Replacing the long-range repulsion in an 11-dot piece of the triangular lattice by a short-range lower bound

The dots, with one orbital each, lie on a triangular grid:

   1       2
 3   4   5   6
       7   8   9
    10  11

The 18 nearest-neighbour bonds are 3–4–5–6, 7–8–9, 10–11, 1–3, 1–4, 2–5, 2–6, 4–7, 5–7, 5–8, 6–8, 6–9, 7–10, 7–11 and 8–11. The Hamiltonian is H = −t Σ hᵢⱼ + U Σ nᵢ↑nᵢ↓ + Σ Vᵢⱼnᵢnⱼ, where hᵢⱼ = Σσ (c†ᵢσ cⱼσ + h.c.) hops along a bond. Here t = 1 and U = 8, so energies are in units of t. The last sum has each pair of dots once. At r spacings apart, Vᵢⱼ is 2/r rounded to 0.01.

E₀ is the lowest energy of this finite extended Hubbard model with four electrons. How much of the repulsion can a short-range model keep, while staying below it as an operator?

Bounds are rounded outwards (lower ones down, upper ones up), and the uniform repulsion W is rounded down. Errors come from the printed numbers.

Up to one-body terms the repulsion is ½Σᵢⱼ Vᵢⱼnᵢnⱼ, with Vᵢᵢ = U. Some of its rows are:
dot 1: 8.00, 1.00, 2.00, 2.00, 1.15, 0.76, 1.00, 0.76, 0.58, 0.76, 0.67
dot 2: 1.00, 8.00, 0.76, 1.15, 2.00, 2.00, 1.00, 1.15, 1.00, 0.67, 0.76
dot 3: 2.00, 0.76, 8.00, 2.00, 1.00, 0.67, 1.15, 0.76, 0.55, 1.00, 0.76
dot 4: 2.00, 1.15, 2.00, 8.00, 2.00, 1.00, 2.00, 1.15, 0.76, 1.15, 1.00
dot 5: 1.15, 2.00, 1.00, 2.00, 8.00, 2.00, 2.00, 2.00, 1.15, 1.00, 1.15
dot 6: 0.76, 2.00, 0.67, 1.00, 2.00, 8.00, 1.15, 2.00, 2.00, 0.76, 1.00

Put xᵢ = nᵢ − ρᵢ, with ρ = (0.41, 0.31, 0.4, 0.26, 0.34, 0.45, 0.33, 0.36, 0.32, 0.44, 0.38) rounded from the density of H's numerical ground state, so that Σxᵢ = 0; all eigenvalues below are on such neutral vectors. If V − W is positive semidefinite on them, dropping ½x·(V − W)x can only lower the energy. This is Onsager's argument, and it leaves the repulsion W and a one-body potential. The simpler model's ground state, tried in the full H, also gives an upper bound. A uniform on-site W can be as large as V's least eigenvalue, 5.214, whose charge pattern is (0.11, −0.19, 0.13, −0.45, 0.42, 0.05, 0.31, −0.58, 0.19, −0.21, 0.21). With W = 5.21, the dropped term's mean in H's numerical ground state is spread over V's eigenvectors as follows.

eigenvalue v | ⟨x²⟩ along it | ½(v − 5.21)⟨x²⟩
5.214 | 0.3230 | 0.001
5.408 | 0.3269 | 0.032
5.490 | 0.3262 | 0.046
5.705 | 0.3412 | 0.084
5.956 | 0.3831 | 0.143
6.154 | 0.3335 | 0.157
6.852 | 0.2360 | 0.194
7.432 | 0.2137 | 0.237
9.078 | 0.1120 | 0.217
9.913 | 0.0647 | 0.152

A small semidefinite program then chooses, for each of two ranges, a W that is positive semidefinite on neutral vectors and makes that mean nearly least, and V − W ⪰ 0 is checked exactly after rounding. The table has each entry where some W isn't 0.

dot or pair | V | W on-site | W up to one bond
1 | 8.00 | 5.94 | 6.69
2 | 8.00 | 5.83 | 6.63
3 | 8.00 | 5.85 | 6.59
4 | 8.00 | 5.02 | 6.36
5 | 8.00 | 5.21 | 6.50
6 | 8.00 | 5.27 | 6.87
7 | 8.00 | 5.41 | 6.38
8 | 8.00 | 4.61 | 6.31
9 | 8.00 | 6.02 | 6.66
10 | 8.00 | 5.63 | 6.86
11 | 8.00 | 5.71 | 6.57
1–3 | 2.00 | 0 | 0.81
1–4 | 2.00 | 0 | 0.63
2–5 | 2.00 | 0 | 0.66
2–6 | 2.00 | 0 | 0.91
3–4 | 2.00 | 0 | 0.63
4–5 | 2.00 | 0 | 0.63
4–7 | 2.00 | 0 | 0.59
5–6 | 2.00 | 0 | 0.75
5–7 | 2.00 | 0 | 0.65
5–8 | 2.00 | 0 | 0.59
6–8 | 2.00 | 0 | 0.72
6–9 | 2.00 | 0 | 0.93
7–8 | 2.00 | 0 | 0.53
7–10 | 2.00 | 0 | 0.72
7–11 | 2.00 | 0 | 0.69
8–9 | 2.00 | 0 | 0.68
8–11 | 2.00 | 0 | 0.57
10–11 | 2.00 | 0 | 0.92

Each interacting model's energy is certified by Cholesky factorization in every spin sector, in about 0.8 s. The best determinant found, with Sᶻ = 1, gives −2.760, which is 0.562 above the last row's upper bound. Errors are measured from that bound, as shares of this correlation energy.

W | largest eigenvalue of V − W | dropped term's mean in H's state | Σ⟨nᵢ↑nᵢ↓⟩ in the simpler model | E₀ ≥ | E₀ ≤ | lower bound's error
none (Hartree) | 9.91 | 8.193 | 0.45 | −12.729 | −1.161 | 1674%
uniform on-site | 4.70 | 1.263 | 0.11 | −4.672 | −3.106 | 240%
on-site | 4.40 | 0.887 | 0.11 | −4.286 | −3.132 | 172%
up to one bond | 1.85 | 0.263 | 0.08 | −3.592 | −3.315 | 48%
all of V | 0.00 | 0.000 | 0.07 | −3.323 | −3.322 | –

Cutting V off in the fluctuations x, while keeping the one-body potential, isn't safe. Taking U alone or U and the bonds' Vᵢⱼ as W leaves least eigenvalues of −2.79 and −2.77 in V − W, and gives energies of about −0.941 and −3.189, both above E₀. The uniform model's lowest state is a singlet, while the full model's is a triplet.